Enclosing the natural occupation numbers of FCHCHCHCHCHO

C₅H₅FO is the planar all-trans zigzag F–CH–CH–CH–CH–CH–O, numbered 1 to 7 in that order. Its chain bonds lie in the yz plane at ±30° to +y, with the even atoms towards +z, and all its angles are 120°. It has F1–C2 = 1.33, C2–C3 = 1.35, C3–C4 = 1.45, C4–C5 = 1.36, C5–C6 = 1.47, C6–O7 = 1.22 and C–H = 1.09 Å. Ĥ is the Coulomb Hamiltonian of 8 π electrons (44 more are frozen) in 7 orbitals: π₁² π₂² π₃² π₄² of Hartree–Fock (RHF) in cc-pVDZ, and the 3 virtual π combinations closest to the STO-3G space. Its rounded integrals define a finite-basis problem, not the continuum one. Energies are in mEh, with totals counted from E(RHF) = −366.521 Eh. The Fock levels are π₁ −710 (87% on F1), π₂ −535 (45% on O7), π₃ −461 (32% on C3), π₄ −337 (31% on C5), π₅ 135 (25% on C4), π₆ 276 (30% on C6) and π₇ 378. Percentages are uncertified weights of orbitals on atoms and, below, of vectors in excitations i → a of the RHF determinant (only the largest are listed).

ψ is the lowest of 490 ¹A′ states (in Cs), and n₁ ≥ … ≥ n₇ are the eigenvalues of its spin-summed one-electron density matrix. Given sharp floors L under its energy and β under the next level, bound them from the energies E and occupations of trial states φ: the normalized Møller–Plesset wavefunctions through a given order. Bounds are rounded outwards. Widths are taken from the printed bounds; other table entries, intermediate steps and diagnostics use unrounded values.

As an exception, sums of occupations come from their rounded bounds. The margin (±) from Weyl's inequality is rounded up.

The second ¹A′ level (23% π₄² → π₅²), rounded down, is β = 225. A verified Cholesky factorization of Ĥ − β plus a rank-one term proves that only ψ lies below it (this step needs the whole matrix, and is not timed below). A converged Temple bound gives L ≈ −79.783. By Eckart, the angle between φ and ψ has sin²θ ≤ (E − L)/(β − L). Half of any orbital's occupation is a probability, sin²α, and no measurement separates two states by more than their angle, so α moves by at most θ. By min–max this holds for each n_k.

Order 2 lies 5.0770 above L, so θ ≤ arcsin √(5.0770/304.783) ≈ 0.1295. Its n₅ = 0.0634 has α = 0.1790, so ψ's lies between 2 sin²(0.1790 − θ) and 2 sin²(0.1790 + θ), in [0.004, 0.185]. Its n₄ = 1.9432 has α = 1.4015, so ψ's lies between 2 sin²(1.4015 − θ) and 2 sin²(1.4015 + θ), in [1.826, 1.997]. Weyl's inequality with the trace distance gives only n₅ = 0.0634 ± 0.259, which does not even prove it positive. The last column divides by the uncertified true n₅ = 0.107.
φ | dimension | ms to find φ | E − L | θ ≤ | true θ (uncertified) | n₄ of φ | of ψ | n₅ of φ | of ψ | width/n₅
RHF | 1 | <0.1 | 79.8 | 0.538 | 0.34 | 2 | [1.476, 2] | 0 | [0, 0.524] | 4.9
order 1 | 91 | 0.5 | 18.2 | 0.248 | 0.17 | 1.9727 | [1.746, 2] | 0.0307 | [0, 0.264] | 2.5
order 2 | 420 | 0.8 | 5.08 | 0.130 | 0.093 | 1.9432 | [1.826, 1.997] | 0.0634 | [0.004, 0.185] | 1.7
order 3 | 490 | 1 | 1.49 | 0.0700 | 0.049 | 1.9242 | [1.861, 1.969] | 0.0839 | [0.036, 0.149] | 1.1
order 4 | 490 | 1 | 0.437 | 0.0379 | 0.026 | 1.9132 | [1.879, 1.942] | 0.0954 | [0.065, 0.131] | 0.62
order 6 | 490 | 2 | 0.0368 | 0.0110 | 0.0073 | 1.9042 | [1.894, 1.914] | 0.1046 | [0.094, 0.115] | 0.20
order 8 | 490 | 2 | 0.00327 | 0.00328 | 0.0024 | 1.9020 | [1.8991, 1.9049] | 0.1067 | [0.1037, 0.1097] | 0.056

With order 8's θ ≤ 0.00328:
occupation | φ's natural orbital | in φ | α | in ψ
n₁ | 97% π₁ | 1.9997 | 1.5576 | [1.99945, 1.99981]
n₂ | 63% π₂ | 1.9489 | 1.4102 | [1.9467, 1.9510]
n₃ | 60% π₃ | 1.9339 | 1.3880 | [1.9315, 1.9363]
n₄ | 95% π₄ | 1.9020 | 1.3476 | [1.8991, 1.9049]
n₅ | 99% π₅ | 0.1067 | 0.2330 | [0.1037, 0.1097]
n₆ | 99% π₆ | 0.0637 | 0.1794 | [0.0613, 0.0660]
n₇ | 100% π₇ | 0.0452 | 0.1509 | [0.0432, 0.0472]

The weak occupations, from n₅ on, add up to [0.208, 0.223], while 8 less the others gives [0.207, 0.224]. Between 0.02 and 1.98, a common rule for choosing active orbitals, lie n₂ to n₇, and provably no others. Lowering L by 0.1 would widen n₅ to [0.090, 0.124], by 1 to [0.061, 0.164] and by 10 to [0.005, 0.322].

Varying C3–C4, with new orbitals, order 8 gives:
C3–C4 | E − L | β − L | θ ≤ | n₄ of φ | of ψ | n₅ of φ | of ψ
1.30 Å | 0.00533 | 285 | 0.00433 | 1.8869 (π₄) | [1.8828, 1.8909] | 0.1217 (π₅) | [0.1176, 0.1260]
1.45 Å | 0.00327 | 305 | 0.00328 | 1.9020 (π₄) | [1.8991, 1.9049] | 0.1067 (π₅) | [0.1037, 0.1097]
1.60 Å | 0.00237 | 325 | 0.00271 | 1.9083 (π₄) | [1.9060, 1.9106] | 0.0998 (π₅) | [0.0974, 0.1022]
1.70 Å | 0.00212 | 338 | 0.00251 | 1.9101 (π₄) | [1.9080, 1.9123] | 0.0976 (π₅) | [0.0954, 0.0998]

So n₅ falls at each step up to 1.60 Å.